The monomer–dimer gas on the king's-move lattice with two types of bond

The infinite king's-move lattice has a site at each integer (r₁,r₂). Sites that differ by (1,0), (1,−1) or (1,1) share a bond of type 1, and those that differ by (0,1) share a bond of type 2. Dimers cover bonds, no two sharing a site, with activity 3z on type 1 and z on type 2, where z = 1/4. Bound the pressure p = lim (ln Z)/N per site.

Bounds are rounded outwards (lower ones down, upper ones up), and the gaps between them come from the printed numbers.

By Heilmann–Lieb the matching polynomial's roots are real, with squares x ≤ 4×19 = 76, as a path continues along bonds of total weight at most 19. So p is the mean of g(x) = ½ ln(1 + (1/4)x), whose derivatives alternate in sign. By Godsil, ⟨xᵏ⟩ counts closed walks of length 2k on the tree of self-avoiding paths, each outward step weighted by its activity over z.

From any site, the paths of 1, 2, … steps weigh 20, 344, 5708, 90560, 1422380, and the closed walks of 2, 4, … steps 20, 20² + 6×3×17 + 2×19 = 744, 20³ + 2×20×344 + 6×3×17² + 2×19² + 5708 = 33392, then 1640536 and 84961800.
With four rings of 3 bonds per cell, of total weight 36, the mean first departs from that on the tree of all non-reversing paths at k = 3: 33608 − 6×36 = 33392.

For k = 0, 1, …, the moments mₖ = ⟨xᵏ⟩ begin 1, 20, 744, 33392, 1640536, 84961800, 4553680200, 249995657568. The means of (76 − x)xᵏ begin 56, 776, 23152, 897256, 39718936, 1903416600.

A Gauss, Radau or Lobatto rule replaces the spectrum by a few weighted nodes with the same moments up to order K, fixing none, one or both ends of x's range as nodes. The others are the roots of a polynomial that is orthogonal under the weight which vanishes at those ends. The rule integrates a Hermite interpolant of g, whose remainder has one sign, so rules with a node at 0 give lower bounds and the others upper bounds.
K = 1: Lobatto gives (14/19) g(0) + (5/19) g(76), so p ≥ 0.394.
   Gauss gives g(20), so p ≤ 0.896.
K = 2: Radau gives (43/93) g(0) + (50/93) g(186/5), so p ≥ 0.626.
   Radau gives (392/435) g(97/7) + (43/435) g(76) ≈ 0.6741 + 0.1481, so p ≤ 0.823.
K = 3: Lobatto gives (571/1447) g(0) + 0.5634 g(2894/97) + (94/2239) g(76) ≈ 0 + 0.601 + 0.063, so p ≥ 0.664.
   Gauss, from the roots of 43x² − 2314x + 14288, gives 0.67449 g(7.1154) + 0.3255 g(46.70) ≈ 0.34468 + 0.41333, so p ≤ 0.759.
K = 4: Radau, from the roots of 3572x² − 248971x + 3297910, gives 0.2960 g(0) + 0.4849 g(17.78) + 0.2191 g(51.92) ≈ 0 + 0.4109 + 0.2890, so p ≥ 0.699.
   Radau, from the roots of 10849x² − 504381x + 2503993, gives 0.6104 g(5.651) + 0.3714 g(40.84) + 0.01819 g(76) ≈ 0.269 + 0.449 + 0.027, so p ≤ 0.745.
K = 5: Lobatto, from the roots of x² − 62.704x + 714.51, gives 0.26714 g(0) + 0.46405 g(14.968) + 0.26095 g(47.74) + 0.0078614 g(76) ≈ 0 + 0.3611 + 0.3340 + 0.0118, so p ≥ 0.706.
   Gauss, from the roots of 488029x³ − 41782749x² + 868541841x − 2580735932, gives 0.48867 g(3.5536) + 0.3528 g(27.05) + 0.1585 g(55.01) ≈ 0.1553 + 0.3615 + 0.2133, so p ≤ 0.731.

Gaps are relative to the last row's midpoint, p ≈ 0.720.
K | p ≥ | p ≤ | gap/p
6 | 0.714 | 0.728 | 1.9%
7 | 0.7166 | 0.7232 | 0.92%
8 | 0.7187 | 0.7223 | 0.50%
9 | 0.7192 | 0.7212 | 0.28%
These rules and 9 exact moments took 1 s. The Mayer series begins 5/2 − 93/8 + 2087/24 − 205067/256 ≈ −723.2, with growing terms. Over a range of z, K = 8 gives:
z | p ≥ | p ≤
1/16 | 0.341195 | 0.341243
1/8 | 0.51096 | 0.51153
1/4 | 0.7187 | 0.7223
1/2 | 0.956 | 0.971
1 | 1.216 | 1.251
5/2 | 1.577 | 1.659

The covered share of the sites is ρ = ⟨zx/(1 + zx)⟩. Its derivatives in x alternate too, and the rules without the top node are Padé approximants. These are the first few.
ρ ≤ 20z/(1 + 20z) ≤ 0.8334
ρ ≥ 100z/(5 + 186z) ≥ 0.4854
ρ ≤ (860z + 14288z²)/(43 + 2314z + 14288z²) ≤ 0.7316
ρ ≥ (71440z + 2321852z²)/(3572 + 248971z + 3297910z²) ≥ 0.5993
K = 9 gives 0.6496 ≤ ρ ≤ 0.6592. The Bethe approximation, which ignores rings, gives p ≈ 0.7209, and that is not excluded by the bounds.